Ising model on the square lattice, with J₁, J₃, J₄ and J₅

The infinite square lattice consists of the integer points (x, y), with metric R² = x² + y². Each site has a spin σ = ±1, and H = Σ J σᵢσⱼ, counting each pair once, with couplings labelled by symmetry class.

class | R² | example | pairs per site
1 | 1 | (0,0) to (1,0) | 2
3 | 4 | (0,0) to (2,0) | 2
4 | 5 | (0,0) to (2,1) | 4
5 | 8 | (0,0) to (2,2) | 2

Bound the ground-state energy per site, E₀, for (J₁, J₃, J₄, J₅) = (3, 1, −1, −1), (−5, 1, 2, −1), (−3, 1, 1, 1), (5, 3, −1, 2), (4, 3, −2, −3), (3, −1, 1, 1) and (−3, 1, −1, 1).

With spatial averages C = ⟨σᵢσⱼ⟩, the energy per site is E = 2J₁C₁ + 2J₃C₃ + 4J₄C₄ + 2J₅C₅. An inequality that holds in every state of a small cluster can be averaged over all the cluster's symmetry images. That makes it a linear constraint on these moments in any configuration, periodic or not. Below, a, b, c, … are the values on a cluster's sites, in order, and brackets give the classes of their pairs. Each step adds a constraint that the last optimum violates, and minimizes E again. The steps were picked from a wider search, with the final certificate known.

For (3, 1, −1, −1), E = 6C₁ + 2C₃ − 4C₄ − 2C₅. Term by term, E ≥ −14 at the moments (C₁, C₃, C₄, C₅) = (−1, −1, 1, 1).
On the triangle a (0,0), b (2,0), c (1,2) [ab in class 3; ac, bc in 4], ⟨(a+b−c)²⟩ = 3 + 2C₃ − 4C₄ ≥ 1, as the sum is odd, so L₁ = 1 + C₃ − 2C₄ ≥ 0. It was −2 at the last optimum; now linear programming gives E ≥ −10 at (−1, −1, 0, 1).
On the triangle a (0,0), b (1,0), c (2,2) [ab in 1; bc in 4; ac in 5], (a+b−c)² ≥ 1 gives L₂ = 1 + C₁ − C₄ − C₅ ≥ 0. It was −1; now E ≥ −8 at (−1, −1, 0, 0).
On (0,0), (1,0), (2,0) [ab, bc in 1; ac in 3], (a+b+c)² ≥ 1 gives L₃ = 1 + 2C₁ + C₃ ≥ 0. It was −2; now E ≥ −6 at (−1, 1, 1, −1).
On (0,0), (2,0), (0,1) [ac in 1; ab in 3; bc in 4], (a−b+c)² ≥ 1 gives L₄ = 1 + C₁ − C₃ − C₄ ≥ 0. It was −2; now E ≥ −5 at (−1/2, 0, 1/2, 0).
On a (0,0), b (1,0), c (0,1), d (2,1), e (2,2) [ab, ac, de in 1; bc, bd in a further class 2, with R² = 2; cd in 3; ad, be, ce in 4; ae in 5], ⟨(a+b+c−d−e)²⟩ = 5 + 6C₁ − 2C₃ − 6C₄ − 2C₅ ≥ 1, so L₅ = 2 + 3C₁ − C₃ − 3C₄ − C₅ ≥ 0. It was −1; now E ≥ −14/3 at (−1/3, −1/3, 1/3, 1/3).
The certificate is E + 14/3 = (2/3)L₁ + (5/3)L₂ + (5/3)L₃ + (1/3)L₅, in which no term is negative. From above, a search of periodic cells suggests σ = −1 only where x − y ≡ 0 mod 3 (3-site cell). Per cell 4 of 6, 4 of 6, 4 of 12 and 2 of 6 pairs are antiparallel, which matches the optimum, so E₀ = −14/3.
Relative to the ordering energy (a uniformly random configuration’s energy minus this one’s), 14/3, the gap went 200%, 114%, 71%, 29%, 7.1%, 0, and dropping one constraint reopens it to 29% (L₁), 18% (L₂), 71% (L₃) or 7.1% (L₅). For general couplings the multipliers are (2J₃ + J₅ − J₁ − 4J₄)/3 on L₁, (2J₃ + 2J₄ − J₁ − 8J₅)/3 on L₂, (2J₁ + 2J₃ + 2J₄ + J₅)/3 on L₃ and (J₁ − 2J₃ − 2J₄ + 2J₅)/3 on L₅. Varying J₃ alone, the proof holds for 0 ≤ J₃ ≤ 3/2. Below 0 the structure is beaten by σ = −1 only where x + y ≡ 0 mod 2 (2-site √2×√2 cell), with moments (−1, 1, −1, 1). Above 3/2 it is beaten by σ = −1 only where x − y ≡ 0, 1 mod 4 (4-site cell), with moments (0, −1, 0, 1).

For (−5, 1, 2, −1), E = −10C₁ + 2C₃ + 8C₄ − 2C₅. With L₁ to L₅, E ≥ −22 at (1, −1, −1, 1).
On the sites of L₃, (a−b+c)² ≥ 1 gives L₆ = 1 − 2C₁ + C₃ ≥ 0. It was −2; now E ≥ −18 at (1, 1, −1, 1).
On the sites of L₂, (b+c−a)² ≥ 1 gives L₇ = 1 − C₁ + C₄ − C₅ ≥ 0. It was −2; now E ≥ −14 at (1, 1, −1, −1).
On the sites of L₄, (b+c−a)² ≥ 1 gives L₈ = 1 − C₁ − C₃ + C₄ ≥ 0. It was −2; now E ≥ −34/3 at (1/3, −1/3, −1, −1/3).
On the sites of L₁, (a+b+c)² ≥ 1 gives L₉ = 1 + C₃ + 2C₄ ≥ 0. It was −4/3; now E ≥ −9 at (1/2, 0, −1/2, 0).
On the sites of L₅, ⟨(b+c+e−a−d)²⟩ = 5 − 6C₁ − 2C₃ + 6C₄ − 2C₅ ≥ 1, so L₁₀ = 2 − 3C₁ − C₃ + 3C₄ − C₅ ≥ 0. It was −1; now E ≥ −22/3 at (1/3, −1/3, −1/3, 1/3).
The certificate is E + 22/3 = (7/3)L₆ + (1/3)L₇ + (4/3)L₉ + (5/3)L₁₀. Take σ = −1 only where x − y ≡ 0, 1, 2 mod 6 (6-site cell). Per cell 4 of 12, 8 of 12, 16 of 24 and 4 of 12 pairs are antiparallel, which matches the optimum, so E₀ = −22/3.
Relative to the ordering energy, 22/3, the gap went 200%, 145%, 91%, 55%, 23%, 0, and dropping one constraint reopens it to 64% (L₆), 2.3% (L₇), 36% (L₉) or 23% (L₁₀). The simpler choice of σ = −1 only where y ≡ 0, 1 mod 4 (4-site cell) has moments (1/2, 0, −1/2, −1), so the certificate's nonzero term is L₇ = 1, and it lies (1/3)·1 = 1/3 above the lower bound.

For (−3, 1, 1, 1), E = −6C₁ + 2C₃ + 4C₄ + 2C₅. With L₁ to L₁₀, E ≥ −7 at (1/2, 0, −1/2, −1).
The certificate is E + 7 = (9/4)L₆ + (3/2)L₈ + (5/4)L₉ + 2(1 + C₅). Take σ = −1 only where y ≡ 0, 1 mod 4 (4-site cell). Per cell 2 of 8, 4 of 8, 12 of 16 and 8 of 8 pairs are antiparallel, which matches the optimum, so E₀ = −7.
Relative to the ordering energy, 7, dropping one constraint reopens the gap to 43% (L₆) or 20% (L₉). Dropping just L₈ costs nothing. As C₁ = 1/2 − (3/8)L₆ − (1/4)L₈ + (1/8)L₉, any configuration within ε of E₀ has 1/2 − (1/6)ε ≤ C₁ ≤ 1/2 + (1/10)ε.

For (5, 3, −1, 2), E = 10C₁ + 6C₃ − 4C₄ + 4C₅. With L₁ to L₁₀, E ≥ −11 at (−1/2, 0, 1/2, −1).
The certificate is E + 11 = (7/4)L₁ + (19/4)L₃ + (1/2)L₄ + 4(1 + C₅). Take σ = −1 only where 2x + y ≡ 0, 1 mod 4 (4-site cell). Per cell 6 of 8, 4 of 8, 4 of 16 and 8 of 8 pairs are antiparallel, which matches the optimum, so E₀ = −11.
Relative to the ordering energy, 11, dropping one constraint reopens the gap to 27% (L₁) or 82% (L₃). Dropping just L₄ costs nothing. For general couplings the multipliers are (2J₃ − J₁ − 6J₄)/4 on L₁, (3J₁ + 2J₃ + 2J₄)/4 on L₃, (J₁ − 2J₃ − 2J₄)/2 on L₄ and 2J₅ on (1 + C₅). Varying J₃ alone, the proof holds for −1/2 ≤ J₃ ≤ 7/2.

For (4, 3, −2, −3), E = 8C₁ + 6C₃ − 8C₄ − 6C₅. With L₁ to L₁₀, E ≥ −12 at (0, −1, 0, 1).
The certificate is E + 12 = 3L₁ + 2L₂ + 3L₃ + 4(1 − C₅). Take σ = −1 only where x − y ≡ 0, 1 mod 4 (4-site cell). Per cell 4 of 8, 8 of 8, 8 of 16 and 0 of 8 pairs are antiparallel, which matches the optimum, so E₀ = −12.
Relative to the ordering energy, 12, dropping one constraint reopens the gap to 17% (L₁), 8.3% (L₂) or 17% (L₃). As C₃ = −1 + (1/2)L₁ − L₂ + (1/2)L₃ + (1 − C₅), and C₃ ≥ −1 always, any configuration within ε of E₀ has −1 ≤ C₃ ≤ −1 + (1/4)ε.

For (3, −1, 1, 1), E = 6C₁ − 2C₃ + 4C₄ + 2C₅. With L₁ to L₁₀, E ≥ −14 at (−1, 1, −1, −1).
On (0,0), (2,0), (0,2) [ab, ac in 3; bc in 5], (b+c−a)² ≥ 1 gives L₁₁ = 1 − 2C₃ + C₅ ≥ 0. It was −2; now E ≥ −10 at (−1, 1, −1, 1).
The certificate is E + 10 = 2L₃ + 2L₁₁ + 2(1 + C₁) + 4(1 + C₄). Take σ = −1 only where x + y ≡ 0 mod 2 (2-site √2×√2 cell). Per cell 4 of 4, 0 of 4, 8 of 8 and 0 of 4 pairs are antiparallel, which matches the optimum, so E₀ = −10.
Relative to the ordering energy, 10, the gap went 40%, 0, and dropping one constraint reopens it to 40% (L₁₁). Dropping just L₃ costs nothing. For general couplings the multipliers are 2J₃ + 4J₅ on L₃, 2J₅ on L₁₁, 2J₁ − 4J₃ − 8J₅ on (1 + C₁) and 4J₄ on (1 + C₄). Varying J₄ alone, the proof holds for J₄ ≥ 0.

For (−3, 1, −1, 1), E = −6C₁ + 2C₃ − 4C₄ + 2C₅. With L₁ to L₁₁, E ≥ −7 at (1/2, 0, 1/2, −1).
On the sites of L₂, (a−b+c)² ≥ 1 gives L₁₂ = 1 − C₁ − C₄ + C₅ ≥ 0. It was −1; now E ≥ −6 at (1, 1, 1, 1).
The certificate is E + 6 = (3/2)L₁ + (5/2)L₆ + L₁₁ + L₁₂. Take σ = +1 everywhere. Per cell 0 of 2, 0 of 2, 0 of 4 and 0 of 2 pairs are antiparallel, which matches the optimum, so E₀ = −6.
Relative to the ordering energy, 6, the gap went 17%, 0, and dropping one constraint reopens it to 33% (L₆) or 17% (L₁₂). Dropping just L₁ or L₁₁ costs nothing. As C₃ = 1 − (1/2)L₁ − (1/2)L₆ − L₁₁ + L₁₂, and C₃ ≤ 1 always, any configuration within ε of E₀ has 1 − ε ≤ C₃ ≤ 1.

The searches whose results were kept took 0.7 s.